The Jordan–Wigner solution of a cluster–Ising model in a field on an open chain of four sites

Each site has a spin ½ with Pauli matrices X, Y, Z, and a string is a product of these. Enclose the lowest eigenvalue E₀ of
  (a) H = 2X₁Z₂X₃ + 2X₂Z₃X₄ − X₁X₂ + 2X₂X₃ − X₃X₄ − Z₁ − 2Z₂ − 2Z₃ − Z₄
  (b) H = −2X₁Z₂X₃ + 2X₂Z₃X₄ − X₁X₂ − X₂X₃ − 3X₃X₄ − Z₁ − Z₂ − 3Z₃ − Z₄
  (c) H = −X₁Z₂X₃ − X₂Z₃X₄ + X₁X₂ − 2X₂X₃ + X₃X₄ − 2Z₁ − Z₂ − Z₃ − 2Z₄

Bounds, including intermediate ones, are rounded outwards (lower ones down, upper ones up). Percentages come from the rounded numbers as printed.

(a) Let aⱼ = Z₁⋯Zⱼ₋₁Xⱼ and bⱼ = Z₁⋯Zⱼ₋₁Yⱼ, which all anticommute and square to 1. Then X₁Z₂X₃ = ia₃b₁, X₂Z₃X₄ = ia₄b₂, X₁X₂ = ia₂b₁, X₂X₃ = ia₃b₂, X₃X₄ = ia₄b₃, Z₁ = −ia₁b₁, Z₂ = −ia₂b₂, Z₃ = −ia₃b₃, Z₄ = −ia₄b₄. So H = Σ Mⱼₖ iaⱼbₖ. Rotating the a's and the b's separately makes M diagonal, so the levels are Σ ±ε over its singular values ε.

Here M = [[1, 0, 0, 0], [−1, 2, 0, 0], [2, 2, 2, 0], [0, 2, −1, 1]] and MMᵀ = [[1, −1, 2, 0], [−1, 5, 2, 4], [2, 2, 12, 2], [0, 4, 2, 6]], with characteristic polynomial x⁴ − 24x³ + 156x² − 224x + 16. Its roots x = ε² give
  0.27 < ε < 0.28, where it goes from about 0.49 to −0.61
  1.37 < ε < 1.38, where it goes from about −1.2 to 2.6
  2.83 < ε < 2.84, where it goes from about 13 to −3.0
  3.73 < ε < 3.74, where it goes from about −69 to 3.6
The lowest level is at least −0.28 − 1.38 − 2.84 − 3.74 = −8.24 and at most −8.200.

So −8.240 ≤ E₀ ≤ −8.200, and the gap 2ε to the next level is at least 0.54. The term-by-term bound, −14, is 70% deeper than this lower bound.

(b) Here M = [[1, 0, 0, 0], [−1, 1, 0, 0], [−2, −1, 3, 0], [0, 2, −3, 1]] and MMᵀ = [[1, −1, −2, 0], [−1, 2, 1, 2], [−2, 1, 14, −11], [0, 2, −11, 14]], with characteristic polynomial x⁴ − 31x³ + 151x² − 74x + 9. Its roots x = ε² give
  0.44 < ε < 0.45, where it goes from about 0.11 to −0.049
  0.57 < ε < 0.58, where it goes from about −0.16 to 0.027
  2.31 < ε < 2.32, where it goes from about 14 to −9.3
  5.01 < ε < 5.02, where it goes from about −14 to 1223
The lowest level is at least −0.45 − 0.58 − 2.32 − 5.02 = −8.37 and at most −8.330.

So −8.370 ≤ E₀ ≤ −8.330, and the gap 2ε to the next level is at least 0.88. The term-by-term bound, −15, is 79% deeper than this lower bound.

(c) Here M = [[2, 0, 0, 0], [1, 1, 0, 0], [−1, −2, 1, 0], [0, −1, 1, 2]] and MMᵀ = [[4, 2, −2, 0], [2, 2, −3, −1], [−2, −3, 6, 3], [0, −1, 3, 6]], with characteristic polynomial x⁴ − 18x³ + 89x² − 120x + 16. Its roots x = ε² give
  0.38 < ε < 0.39, where it goes from about 0.47 to −0.26
  1.38 < ε < 1.39, where it goes from about −0.92 to 0.50
  2.27 < ε < 2.28, where it goes from about 3.1 to −1.1
  3.27 < ε < 3.28, where it goes from about −25 to 8.8
The lowest level is at least −0.39 − 1.39 − 2.28 − 3.28 = −7.34 and at most −7.300.

So −7.340 ≤ E₀ ≤ −7.300, and the gap 2ε to the next level is at least 0.76. The term-by-term bound, −12, is 63% deeper than this lower bound.